A four-state model of the dipole moment μ_z of tropothione, bounded by hand

Tropothione, C₇H₆S, is the planar ring C(S)–CH–CH–CH–CH–CH–CH, numbered 1 to 7 in that order, with S8 on C1. The ring atoms lie on a circle in the yz plane, with z pointing from its centre to C1 and numbers increasing from +z towards +y, and outside bonds are radial. Its bonds, and their symmetric copies, are C1–C2 = 1.45, C2–C3 = 1.37, C3–C4 = 1.43, C4–C5 = 1.37, C1–S8 = 1.68 and C–H = 1.09 Å. Take the Coulomb Hamiltonian Ĥ of 8 π electrons (56 more are frozen) in 8 orbitals: π₁² π₂² π₃² π₄² of Hartree–Fock (RHF) in cc-pVDZ, and the 4 virtual π combinations closest to the STO-3G space. A is the dipole moment μ_z, Σqz over all charges q, about the centre of nuclear charge (in D).

Keep only the RHF determinant Φ and the normalized parts π₄² → π₅² of ĤΦ, π₄ → π₅ of AΦ and π₃² → π₆² of ĤΦ. In that order, rounding defines a finite model. With rows separated by semicolons, the energy above Φ's, in 0.01 Eh, is
H = [0, 6, 0, 6; 6, 48, 4, 0; 0, 4, 27, 0; 6, 0, 0, 67],
and A = −5.801 + 0.1B, with
B = [0, 0, 85, 0; 0, 41, 85, 0; 85, 85, 21, 0; 0, 0, 0, 25].
Enclose ⟨B⟩ in the lowest eigenvector ψ of H, whose eigenvalue is E₀. Bounds are rounded outwards.

The bounds on s² and 2sΔ, and the second proof's energy U, are rounded up before they are used. Widths and the percentage come from the printed numbers.

Without its first row and column, H has Gershgorin discs that start at 48 − 4 = 44, 27 − 4 = 23 and 67. By interlacing, its second eigenvalue is at least β = 23. The discs of B give −149 ≤ B ≤ 191. A trial vector with mean energy U and variance σ² is within an angle of ψ whose sine s obeys s² ≤ σ²/(σ² + (β − U)²). If B has mean b and variance Δ² in it, splitting ψ along and across it gives b − 2sΔ − s²(b + 149) ≤ ⟨B⟩ ≤ b + 2sΔ + s²(191 − b).

Φ itself has U = b = 0, σ² = 6² + 6² = 72 and Δ² = 85² = 7225. So s² ≤ 72/(72 + 23²) ≈ 0.120, 2sΔ ≤ 58.9, and ⟨B⟩ lies in [−77, 82].

First-order perturbation theory gives (1, −6/48, 0/27, −6/67), and 20 times that rounds to v = (20, −2, 0, −2). Then v·v = 408, Hv = (−24, 24, −8, −14) and Bv = (0, −82, 1530, −50), so U = −500/408 ≈ −1.22549, σ² = 1412/408 − U² ≈ 1.9590, b = 264/408 ≈ 0.647 and Δ² = 2350124/408 − b² ≈ 5760. So s² ≤ 1.9590/(1.9590 + 24.225²) ≈ 0.00333, 2sΔ ≤ 8.76, and ⟨B⟩ lies in [−9, 11].

Correcting each entry but the first by its residual over H_ii − U gives (20, −2 − 21.5/49.2, 8/28.2, −2 + 16.5/68.2), and 5 times that rounds to v = (100, −12, 1, −9). Then v·v = 10226, Hv = (−126, 28, −21, −3) and Bv = (85, −407, 7501, −225), so U = −12930/10226 ≈ −1.2644240, σ² = 17110/10226 − U² ≈ 0.074418, b = 22910/10226 ≈ 2.240 and Δ² = 56488500/10226 − b² ≈ 5519. So s² ≤ 0.074418/(0.074418 + 24.264²) ≈ 0.000127, 2sΔ ≤ 1.68, and ⟨B⟩ lies in [0.5, 4.0].

A second proof needs no gap. If H + λB − L is positive, its mean in ψ gives λ⟨B⟩ ≥ L − E₀ ≥ L − U, with U = −1.2644 from the last v. Each L is just under the lowest eigenvalue of H + λB, found numerically, at the best of 12 round λ of each sign. For λ = 0.005 and L = −1.2549 that matrix is [1.2549, 6, 0.425, 6; 6, 49.4599, 4.425, 0; 0.425, 4.425, 28.3599, 0; 6, 0, 0, 68.3799]. Eliminating from the last row up, exactly but shown rounded, leaves [0.72843, 6, 0.425; 6, 49.4599, 4.425; 0.425, 4.425, 28.3599], then [0.72206, 5.93369; 5.93369, 48.76947], and finally 0.72206 − 5.93369²/48.76947 ≈ 0.0001. All pivots are positive, so ⟨B⟩ ≥ (−1.2549 + 1.2644)/0.005 = 1.9.

For λ = −0.005 and L = −1.2883 that matrix is [1.2883, 6, −0.425, 6; 6, 49.0833, 3.575, 0; −0.425, 3.575, 28.1833, 0; 6, 0, 0, 68.1633]. Eliminating from the last row up, exactly but shown rounded, leaves [0.76016, 6, −0.425; 6, 49.0833, 3.575; −0.425, 3.575, 28.1833], then [0.75375, 6.05391; 6.05391, 48.62982], and finally 0.75375 − 6.05391²/48.62982 ≈ 0.0001. All pivots are positive, so ⟨B⟩ ≤ (−1.2883 + 1.2644)/(−0.005) = 4.78.

The second proof's interval is 1.2 times narrower than the first proof's best. Together they put ⟨B⟩ in [1.9, 4], and this model's ⟨A⟩ in [−5.611, −5.401] D. Diagonalization (uncertified) gives E₀ = −1.2666, a second eigenvalue of 26.3 against β = 23, and ⟨B⟩ = 3.343, of whose size the width is 63%. With all ¹A₁ states of these orbitals, ⟨A⟩ would be −4.32; the bounds cover neither the truncation nor the rounding.